Spin-polarized electrons in a Landau level at ν = 2/3 with V₁ and V₃ repulsion: bounds in the thermodynamic limit

Spin-polarized electrons are restricted to a Landau level of the infinite plane, at filling ν = 2/3. Pairs of relative angular momentum m have the energies V₁ = 1 and V₃ = 0.75, and the others none. The magnetic length is 1. Bound e, the least energy per particle of a translation-invariant state.

Bounds are rounded outwards (lower ones down, upper ones up). Gaps come from the printed numbers.

Uniform Hartree–Fock has e₀ = 2ν Σ V_m = 7/3. Fourier components b_G of the local filling add Σ b_G² U(G)/(2ν), where U = 4 Σ V_m L_m(G²) exp(−G²/2) = (7 − 13 G² + (9/2) G⁴ − (1/2) G⁶) exp(−G²/2). These periodic states (the crystals are triangular), averaged over translations, bound e from above. Each shows its first shells with |b_G| > 0.002, with U at the unrounded G, and r collects the other shells and the rounding.
Stripes of wave number 1.3, G ≈ 1.30, 2.60, 5.20: e₀ + (3/4)·[2·0.276²·(−1.946) + 2·0.138²·(−1.011) + 2·0.069²·(−0.009) + r] ≤ 2.083, with r ≈ 0.0008.
Hole crystal, G ≈ 1.56, 2.69, 3.11: e₀ + (3/4)·[6·0.182²·(−1.550) + 6·0.055²·(−1.100) + 6·0.029²·(−1.192) + r] ≤ 2.083, with r ≈ 5×10⁻⁵.
Two-hole bubbles, G ≈ 1.10, 1.90, 2.20: e₀ + (3/4)·[6·0.172²·(−1.652) + 6·0.013²·(−0.784) + 6·0.021²·(−0.639) + r] ≤ 2.081, with r ≈ −0.042.
Three-hole bubbles, G ≈ 0.90, 1.56, 1.80: e₀ + (3/4)·[6·0.170²·(−0.546) + 6·0.006²·(−1.550) + 6·0.027²·(−0.976) + r] ≤ 2.240, with r ≈ −0.026.

The pair projector on m has the Fourier transform 4π L_m(q²) exp(−q²/2), with Laguerre's L_m. A positive-definite interaction costs at least its Hartree energy less its self-energy, which for that projector is ν − (−1)^m per particle. Pairs with even m don't occur, so their energies can be changed freely, and the others can be lowered. So use any pair energies w_m with w_m ≤ V_m for odd m and P(x) = Σ w_m L_m(x) ≥ 0 for x = q² ≥ 0. As hole pairs can't be negative, the number of pairs per particle at each odd m is also at least 2(2ν − 1)/ν = 1. Then e ≥ 7/4 − (1/3) Σ_even w_m + (2/3) Σ_odd w_m.
With w₀, …, w₁₂ = 1.661, 1, 0.6336, 0.3384, 0.2541, 0, 0.0781, 0, −0.0302, −0.0038, 0.0079, 0, 0.0001, Σ w_m L_m(x) = 3.9392 − 4.5718 x + 3.7246 x²/2! − 1.8764 x³/3! + 0.5413 x⁴/4! − 0.3686 x⁵/5! + 0.6647 x⁶/6! − 0.6488 x⁷/7! + 0.3406 x⁸/8! − 0.0972 x⁹/9! + 0.0145 x¹⁰/10! − 0.0012 x¹¹/11! + 0.0001 x¹²/12!. An exact root count shows P ≥ 0, with local minima of 0.00021 at q ≈ 1.55, 0.0016 at q ≈ 2.70, 0.0035 at q ≈ 3.24 and 272 at q ≈ 5.69. So e ≥ 1.75 + (−1/3)·2.6046 + (2/3)·1.3346 ≥ 1.771.

The table gives the best such bound, with w_m to six places, as more m are used. It also describes the dual optimum (uncertified): the rings where P = 0, which carry all its structure factor, and its pairs per particle in each channel, which would be 4/3 without correlations.
m ≤ | e ≥ | gap | first rings, q | pairs, m = 1, 3, … | time
0 | 1.750 | 131% | – | – | 10 ms
2 | 1.750 | 131% | – | – | 0.2 s
4 | 1.750 | 131% | – | – | 0.5 s
6 | 1.750 | 131% | – | – | 0.5 s
8 | 1.750 | 131% | – | – | 0.5 s
12 | 1.771 | 123% | 1.55, 2.70, 3.24 | 1.02, 1.00, 2.37, 1.16 | 0.5 s
20 | 1.781 | 119% | 1.53, 2.31, 2.90 | 1.03, 1.00, 2.27, 1.31 | 0.7 s
32 | 1.783 | 118% | 1.52, 1.91, 2.71 | 1.03, 1.00, 2.26, 1.31 | 1 s
So 1.783 ≤ e ≤ 2.081, with the lower bound from the row m ≤ 32, whose own certificate isn't printed. Gaps are shares of e₀ − 2.081 ≈ 0.252, and include the trial state's error.

Other fillings, with m ≤ 20:
ν | e ≥ | e ≤ | best state tried
1/6 | 0.000 | 0 | Laughlin 1/5 with quasiholes
1/4 | 0.000 | 0.234 | electron crystal
1/3 | 0.062 | 0.661 | two-electron bubbles
2/5 | 0.320 | 0.894 | two-electron bubbles
1/2 | 0.746 | 1.344 | two-electron bubbles